Josephson array at offset charge 1/4 on the chain with third neighbours: moment bootstrap

On the infinite chain with third neighbours (short bonds join i to i + 1, and long bonds i to i + 3), each site has a phase θ and an integer charge n = −i∂/∂θ. A site has 2 short bonds and 2 long bonds. With ν = n − 1/4 and θ_ij = θ_i − θ_j,
H = ½ Σ ν_i² − ¼ Σ_short cos θ_ij − (1/16) Σ_long cos θ_ij.
Bound the ground-state energy per site, e.

Bounds and proved ranges are rounded outwards (lower ends down, upper ends up). Gaps come from the rounded bounds.

A first lower bound is an uncertainty relation. Let C + iS = ¼ Σ_short exp i(θ − θ_j) + (1/16) Σ_long exp i(θ − θ_j) around a site, so that C² + S² ≤ 25/64. For A = ν − i(2/3)S, A†A ≥ 0 reads ν² ≥ (2/3)C − (4/9)S². A site's energy is at least ½ν² − ½C ≥ (2/9)C² − (1/6)C − 25/288, so e ≥ −17/144. Using instead ν² ≥ 1/16 and C ≤ 5/8 gives −9/32.

Trial states give the upper bounds 0.0070 from a mean-field product with ⟨n⟩ = 0.16 and |⟨exp iθ⟩| = 0.57; −0.0039 from a product of clusters of 4 sites; −0.0054, −0.0100, −0.0108 and −0.0109 from matrix-product states of bond dimension 2, 4, 8 and 12.

The bootstrap works with the moments of a large periodic lattice's ground state, which stays a ground state when averaged over the space group, complex conjugation and the global phase. Let 1 be a neighbour of site 0 across a short bond and 2 be a neighbour across a long bond, with a prime for another such neighbour, and average over the choices. Products are Weyl-ordered. Then
e = ½⟨ν²⟩ − ¼⟨cos(θ₀ − θ₁)⟩ − (1/16)⟨cos(θ₀ − θ₂)⟩.
Minimizing this under constraints that the ground state obeys gives a lower bound. For any operators O, the matrix ⟨O†O′⟩ is positive (positivity), and ⟨[H, O]⟩ = 0 (stationarity). As no O can lower the energy, the matrix G(O, O′) = ½⟨O†[H, O′] + O′†[H, O]⟩ is positive too (stability). For example,
⟨[H, ν₀ exp i(θ₀ − θ₁)]⟩ = −1/8 − (1/8)⟨cos(θ₁ − θ₁′)⟩ − (1/16)⟨cos(θ₁ − θ₂)⟩ − ⟨ν₀ν₁ cos(θ₀ − θ₁)⟩ + ⟨ν₀² cos(θ₀ − θ₁)⟩ + (1/8)⟨cos(2θ₀ − 2θ₁)⟩ + (1/8)⟨cos(2θ₀ − θ₁ − θ₁′)⟩ + (1/16)⟨cos(2θ₀ − θ₁ − θ₂)⟩ = 0
⟨[H, ν₀ exp i(θ₀ − θ₂)]⟩ = −1/32 − ¼⟨cos(θ₁ − θ₂)⟩ − (1/32)⟨cos(θ₂ − θ₂′)⟩ − ⟨ν₀ν₂ cos(θ₀ − θ₂)⟩ + ⟨ν₀² cos(θ₀ − θ₂)⟩ + (1/32)⟨cos(2θ₀ − 2θ₂)⟩ + ¼⟨cos(2θ₀ − θ₁ − θ₂)⟩ + (1/32)⟨cos(2θ₀ − θ₂ − θ₂′)⟩ = 0
G(exp(iθ), exp(iθ)) = 1/2 + ⟨ν⟩
G(exp(−iθ), exp(−iθ)) = 1/2 − ⟨ν⟩
G(exp i(θ₀ − θ₁), exp i(θ₀ − θ₁)) = 1

The first rung is positivity for the operators 1, ν₀, and ν_j and exp ±iθ_0j for the 4 neighbours j of site 0. Later rungs add stationarity and stability, which grow with the moments in use, and these groups of operators (not counting any that the first rung has):
phases (29 operators): exp iθ within five steps
far (30 operators): ν and exp iθ_ij on bonds with an end within one step
two-step (24 operators): exp iθ_ik for two-step paths ijk that contain site 0
doubles (44 operators): exp 2iθ_ij on bonds at site 0, and exp ±i(θ_ji + θ_jk) for paths ijk that contain site 0
kicks (52 operators): exp iθ_i times 1, ν_i, ν_j or exp iθ_ij, and adjoints, on the same bonds
currents (16 operators): ν_i exp ±iθ_ij there
integers: ⟨O†N(N − 1)O′⟩ is positive for phase factors O, as N = n₀ or n₀ + n_j is a whole number
Each dual certificate is checked in interval arithmetic. Its residual is controlled by a priori bounds from ⟨ν²⟩ ≤ 0.69, which holds because e is at most the energy of n = 0.

Each row keeps the earlier constraints. Where there was a choice, the first column shows the gap that each candidate would leave, and the best was taken. Gaps to −0.0109 are relative to the best trial state's gain over the state n = 0, which is 1/32 + 0.0109 ≈ 0.0422.
gap if added | added | moments | largest matrix | e ≥ | gap | seconds (other candidates excluded)
– | first rung | 26 | 14 | −0.0916 | 191% | 0.01
phases 191%, far 176%, two-step 152%, doubles 130%, kicks 108%, currents 109%, integers 170%, stationarity 191%, stability 191% | kicks | 109 | 26 | −0.0565 | 108% | 0.06
phases 105%, far 107%, two-step 103%, doubles 108%, currents 108%, integers 65%, stationarity 104%, stability 108% | integers | 178 | 26 | −0.0383 | 65% | 0.09
phases 63%, far 64%, two-step 62%, doubles 65%, currents 61%, stationarity 63%, stability 65% | currents | 182 | 30 | −0.0368 | 61% | 0.1
phases 60%, far 52%, two-step 44%, doubles 54%, stationarity 56%, stability 61% | two-step | 532 | 54 | −0.0296 | 44% | 0.3
phases 44%, far 42%, doubles 41%, stationarity 41%, stability 44% | doubles | 913 | 98 | −0.0280 | 41% | 1
phases 41%, far 38%, stationarity 36%, stability 41% | stationarity | 913 | 98 | −0.0263 | 36% | 1
phases 36%, far 33%, stability 36% | far | 1190 | 128 | −0.0249 | 33% | 2
phases 33%, stability 33% | phases | 1283 | 128 | −0.0249 | 33% | 3
– | stability | 1541 | 128 | −0.0249 | 33% | 4
The last rung has 112 stationarity equations. Its gap is 76% without integers, 52% without currents, 41% without two-step, 38% without stationarity, 38% without doubles, 36% without far and still 33% without any one of phases, kicks or stability.

Some optimal moments of the first and last rungs follow. They are uncertified, and quantities at an optimum use their unrounded values. Extremizing a moment on the last rung, with the energy held below the best trial state's, proves a range for it. A dash marks a first-rung moment that isn't in e.
moment | first rung | last rung | proved range
⟨ν⟩ | – | −0.11 | −0.24 to 0.09
⟨ν²⟩ | 0.12 | 0.21 | 0.13 to 0.29
⟨cos(θ₀ − θ₁)⟩ | 0.49 | 0.43 | 0.26 to 0.52
⟨cos(θ₀ − θ₂)⟩ | 0.44 | 0.35 | 0.08 to 0.47
⟨ν₀ν₁⟩ | – | −0.04 | −0.14 to 0.03
⟨cos(2θ₀ − 2θ₁)⟩ | – | 0.03 | −0.02 to 0.10
The mean charge ⟨n⟩ = ⟨ν⟩ + 1/4 is strictly between 0 and 1, which excludes a Mott insulator of integer filling. In all, −0.0249 ≤ e ≤ −0.0109.

With kicks, integers, currents, two-step and doubles added, at other Josephson couplings:
factor | e ≥ | trial state's e | ⟨ν⟩
1/4 | 0.029113 | 0.029166 | −0.2502 to −0.2488
1/2 | 0.0214 | 0.0228 | −0.252 to −0.200
2 | −0.190 | −0.164 | −0.24 to 0.21
4 | −0.596 | −0.570 | −0.23 to 0.23